A ladder of bounds on the lowest ¹A₁, ³A₁ and ³E levels of LiH₅⁶⁺ (regular octahedron, R = 3 bohr)

Two electrons move in the continuum around fixed nuclei: Li and H(1) are the poles of a regular octahedron with every edge R, and H(2), H(3), H(4) and H(5) go round its equator, where R = 3. In atomic units Ĥ = h₁ + h₂ + 1/r₁₂, with h = −∇²/2 − 3/r_Li − 1/r_H(1) − 1/r_H(2) − 1/r_H(3) − 1/r_H(4) − 1/r_H(5). Energies omit the nuclear repulsion, 8·1/3 + 4·3/3 + 2·1/4.243 + 3/4.243 ≈ 7.845. The point group is C4v, with Li at (0, 0, 1.59), H(1) at (0, 0, −2.65) and H(2) at (2.12, 0, −0.53) and the others placed by symmetry. In each of the sectors ¹A₁ (totally symmetric), ³A₁ and ³E (transforming like x), the levels are E₀ ≤ E₁ ≤ …, with each multiplet counted once. Enclose E₀.

Bounds are rounded outwards (lower ones and ρ down, upper ones up). Percentage gaps come from the printed numbers.

The simplest bound unites the centres. With the hydrogen-like g_A = −∇²/2 − 8/r_A, h = (3/8)g_Li + (1/8)g_H(1) + (1/8)g_H(2) + (1/8)g_H(3) + (1/8)g_H(4) + (1/8)g_H(5), so dropping the repulsion and filling each g's shells gives at least −64 for singlets (1s²) and −40 for triplets (1s 2s). The states of h below −1.39 are counted by the eigenvalues above 1 of its Birman–Schwinger kernel. Expanding that in 1710 Sturmians, with a bound on the rest, shows that eigenvalue number 27 is at most 0.987, so there are only 26: 9×a₁ + 6×e + 3×b₁ + 2×b₂. Gaussian orbitals |i⟩ approximate those, and 4×a₁ + 2×e + b₁ more allow for correlation. Bounds on their residuals prove h ≥ Σ eᵢ|i⟩⟨i| − 1.39(1 − P), where P projects on all 35. These are the main ones used below, with their radius about the centre of charge, their mean inverse distance from each kind of centre (which shows where they sit) and their e:

orbital | √⟨r²⟩ | ⟨1/r_Li⟩ | ⟨1/r_H(1)⟩ | ⟨1/r_H(2)⟩ | e
1a₁ | 1.67 | 3.00 | 0.24 | 0.34 | −6.079
2a₁ | 1.70 | 0.57 | 0.39 | 0.48 | −3.235
1e | 2.08 | 0.55 | 0.30 | 0.46 | −2.872
3a₁ | 2.33 | 0.48 | 0.78 | 0.38 | −2.613
4a₁ | 2.7 | 0.72 | 0.24 | 0.33 | −2.444
2e | 2.4 | 0.63 | 0.30 | 0.42 | −2.439
5a₁ | 2.7 | 0.53 | 0.55 | 0.42 | −2.241
3e | 3.0 | 0.34 | 0.41 | 0.37 | −1.791
4e | 3.3 | 0.38 | 0.28 | 0.32 | −1.745

¹A₁ has 13·14/2 (a₁⊗a₁) + 8·9/2 (e⊗e) + 4·5/2 (b₁⊗b₁) + 2·3/2 (b₂⊗b₂) = 140 configurations. ³A₁ has 13·12/2 (a₁⊗a₁) + 8·7/2 (e⊗e) + 4·3/2 (b₁⊗b₁) + 2·1/2 (b₂⊗b₂) = 113 configurations. ³E has 13·8 (a₁⊗e) + 8·4 (e⊗b₁) + 8·2 (e⊗b₂) = 152 configurations. Without repulsion a configuration has its bare energy, the sum of its e. A state with an electron outside P is only known to lie above −6.079 − 1.39 = −7.469, a ceiling on every bound from these orbitals. Bazley's projection restores part of the repulsion: by Cauchy–Schwarz, 1/r₁₂ is at least the operator that is (Q r₁₂ Q)⁻¹ on a set Q of configurations and 0 elsewhere, so that replacement lowers every level.

Alone in Q, a configuration is lifted by 1/⟨r₁₂⟩, which is less than its true ⟨1/r₁₂⟩, while the others stay at their bare energies. The lowest few are:

sector | configuration | bare | ⟨r₁₂⟩ | bare + 1/⟨r₁₂⟩ | ⟨1/r₁₂⟩
¹A₁ | (1a₁)² | −6.079 − 6.079 = −12.158 | 0.7304 | −10.79 | 1.87
¹A₁ | 1a₁ 2a₁ | −6.079 − 3.235 = −9.314 | 2.290 | −8.88 | 0.572
¹A₁ | 1a₁ 3a₁ | −6.079 − 2.613 = −8.692 | 3.164 | −8.38 | 0.478
¹A₁ | 1a₁ 4a₁ | −6.079 − 2.444 = −8.523 | 1.944 | −8.01 | 0.727
³A₁ | 1a₁ 2a₁ | −6.079 − 3.235 = −9.314 | 2.328 | −8.88 | 0.506
³A₁ | 1a₁ 3a₁ | −6.079 − 2.613 = −8.692 | 3.195 | −8.38 | 0.416
³A₁ | 1a₁ 4a₁ | −6.079 − 2.444 = −8.523 | 2.007 | −8.02 | 0.622
³A₁ | 1a₁ 5a₁ | −6.079 − 2.241 = −8.320 | 3.052 | −7.99 | 0.418
³E | 1a₁ 1e | −6.079 − 2.872 = −8.951 | 2.321 | −8.52 | 0.520
³E | 1a₁ 2e | −6.079 − 2.439 = −8.518 | 2.380 | −8.10 | 0.565
³E | 1a₁ 3e | −6.079 − 1.791 = −7.870 | 3.623 | −7.59 | 0.326
³E | 1a₁ 4e | −6.079 − 1.745 = −7.824 | 3.289 | −7.52 | 0.375

With Q made of all configurations of the lowest orbitals (55 s in all), each sector's first two levels are bounded as follows:

orbitals | size of Q in ¹A₁ | E₀ ≥ | E₁ ≥ | size of Q in ³A₁ | E₀ ≥ | E₁ ≥ | size of Q in ³E | E₀ ≥ | E₁ ≥
1 | 1 | −10.789 | −9.314 | 0 | −9.314 | −8.692 | 0 | −8.951 | −8.518
2 | 3 | −10.779 | −8.870 | 1 | −8.885 | −8.692 | 0 | −8.951 | −8.518
4 | 4 | −10.778 | −8.868 | 1 | −8.885 | −8.692 | 2 | −8.521 | −8.518
5 | 7 | −10.769 | −8.856 | 3 | −8.875 | −8.523 | 3 | −8.521 | −8.518
7 | 12 | −10.761 | −8.853 | 6 | −8.871 | −8.344 | 5 | −8.519 | −8.518
11 | 20 | −10.736 | −8.846 | 11 | −8.866 | −8.342 | 14 | −8.517 | −8.010
17 | 35 | −10.734 | −8.846 | 22 | −8.865 | −8.335 | 36 | −8.512 | −8.003
26 | 75 | −10.723 | −8.844 | 55 | −8.864 | −8.331 | 84 | −8.510 | −7.991
30 | 103 | −10.690 | −8.840 | 80 | −8.860 | −8.327 | 112 | −8.508 | −7.983
35 | 140 | −10.592 | −8.835 | 113 | −8.858 | −8.324 | 152 | −8.507 | −7.971

For a normalized ψ of K symmetrized correlated Gaussians, λ = ⟨Ĥ⟩ is an upper bound and r = (Ĥ − λ)ψ is the residual. If λ < ρ ≤ E₁, then (Ĥ − E₀)(Ĥ − ρ) ≥ 0, which gives Temple's E₀ ≥ λ − ‖r‖²/(ρ − λ). Even with half its kinetic energy, h is certified to stay above −13.9. So with T the electrons' kinetic energy and any s > 0, Ĥ + c ≥ (T + s)/2 for c = 27.8 + s/2. Dividing the product by Ĥ + c discounts the residual's short wavelengths, and gives the weighted bound E₀ ≥ λ − μ(ρ + c)/(ρ − λ) for a certified μ ≥ 2⟨r|(T + s)⁻¹|r⟩. Both norms are rounded up far enough to cover the rounding of λ.

¹A₁ has ρ = −8.835, s = 10 and c = 32.8:

K | λ | ‖r‖² | μ | Temple's bound | weighted bound | seconds
1 | −9.656 | 40.2 | 1.17 | −58.7 | −43.809 | 0.1
2 | −10.237 | 35.8 | 0.361 | −35.8 | −16.408 | 0.2
4 | −10.385 | 23.0 | 0.0980 | −25.3 | −11.901 | 0.5
8 | −10.425 | 12.4 | 0.0148 | −18.23 | −10.649 | 1.2
16 | −10.4312 | 5.41 | 0.00158 | −13.83 | −10.4550 | 3.3
32 | −10.43190 | 1.83 | 0.000128 | −11.58 | −10.43383 | 10
64 | −10.431963 | 0.715 | 8.64×10⁻⁶ | −10.880 | −10.432093 | 41

In the last row ρ − λ = 1.596963, so the weighted bound subtracts 8.64×10⁻⁶·23.965/1.596963 ≤ 0.000130.

³A₁ has ρ = −8.324, s = 10 and c = 32.8:

K | λ | ‖r‖² | μ | Temple's bound | weighted bound | seconds
2 | −8.670 | 23.7 | 0.271 | −77.2 | −27.841 | 0.3
4 | −8.794 | 16.8 | 0.0774 | −44.6 | −12.825 | 0.6
8 | −8.829 | 7.47 | 0.0190 | −23.7 | −9.750 | 1.3
16 | −8.842 | 4.44 | 0.00678 | −17.42 | −9.163 | 3.2
32 | −8.8469 | 2.69 | 0.00140 | −14.00 | −8.9125 | 11
64 | −8.84761 | 1.13 | 0.000131 | −11.01 | −8.85374 | 35
128 | −8.847666 | 0.459 | 1.18×10⁻⁵ | −9.725 | −8.848218 | 130

In the last row ρ − λ = 0.523666, so the weighted bound subtracts 1.18×10⁻⁵·24.476/0.523666 ≤ 0.000552.

³E has ρ = −7.971, s = 10 and c = 32.8:

K | λ | ‖r‖² | μ | Temple's bound | weighted bound | seconds
2 | −8.297 | 23.5 | 0.283 | −80.4 | −29.852 | 0.2
4 | −8.438 | 16.7 | 0.0834 | −44.2 | −12.873 | 0.4
8 | −8.479 | 11.1 | 0.0251 | −30.4 | −9.706 | 0.9
16 | −8.491 | 4.46 | 0.00486 | −17.07 | −8.724 | 2.4
32 | −8.4940 | 2.16 | 0.000860 | −12.63 | −8.5349 | 6.8
64 | −8.49448 | 0.806 | 0.000122 | −10.04 | −8.50027 | 21
128 | −8.494534 | 0.468 | 1.76×10⁻⁵ | −9.389 | −8.495369 | 75

In the last row ρ − λ = 0.523534, so the weighted bound subtracts 1.76×10⁻⁵·24.829/0.523534 ≤ 0.000835.

Here are the lower bounds together. In brackets is each one's gap to the best upper bound, relative to the ionization energy (the ion's ground energy, from a separate trial function, less this level's upper bound: −6.073 + 10.431 = 4.358 for ¹A₁, −6.073 + 8.847 = 2.774 for ³A₁, −6.073 + 8.494 = 2.421 for ³E).

method | ¹A₁ | ³A₁ | ³E
united centres | −64 (1229%) | −40 (1123%) | −40 (1301%)
bare | −12.158 (40%) | −9.314 (17%) | −8.951 (19%)
Bazley, one configuration | −10.789 (8.2%) | −8.885 (1.3%) | −8.521 (1.1%)
Bazley, 35 orbitals | −10.592 (3.7%) | −8.858 (0.37%) | −8.507 (0.51%)
Temple | −10.880 (10%) | −9.725 (32%) | −9.389 (37%)
weighted | −10.432093 (0.0030%) | −8.848218 (0.020%) | −8.495369 (0.034%)
E₀ ∈ | [−10.432093, −10.431963] | [−8.848218, −8.847666] | [−8.495369, −8.494534]

³A₁ − ¹A₁ is in [1.583745, 1.584427], and the first row whose bound on ³A₁ proves that order is "bare". ³E − ¹A₁ is in [1.936594, 1.937559], and the first row whose bound on ³E proves that order is "bare". Adding at least 7.845 for the centres puts ¹A₁ above −2.588, at least 4.634 above separated ground-state Li⁺ + H⁺ + H⁺ + H⁺ + H⁺ + H⁺ (at most −(3 − 5/16)² ≤ −7.222, by a screened 1s² trial function). Adding at least 7.845 for the centres puts ³A₁ above −1.004, at least 3.996 above separated ground-state Li²⁺ + H + H⁺ + H⁺ + H⁺ + H⁺ (−9/2 − 1/2 = −5). The lowest triplet is ³A₁, as the same methods give ³E ≥ −8.495369, ³B₁ ≥ −8.192, ³B₂ ≥ −7.795 and at least −7.469 in every other sector. The last trial functions have these means, which are not bounds (Σ runs over the electrons, and equivalent centres are averaged):

state | kinetic energy | r₁₂ | 1/r₁₂ | Σ1/r_Li | Σ1/r_H(1) | Σ1/r_H(2)
¹A₁ | 7.235 | 0.870 | 1.558 | 5.353 | 0.476 | 0.673
³A₁ | 5.038 | 2.72 | 0.418 | 3.444 | 0.688 | 0.821
³E | 5.239 | 2.81 | 0.400 | 3.397 | 0.573 | 0.842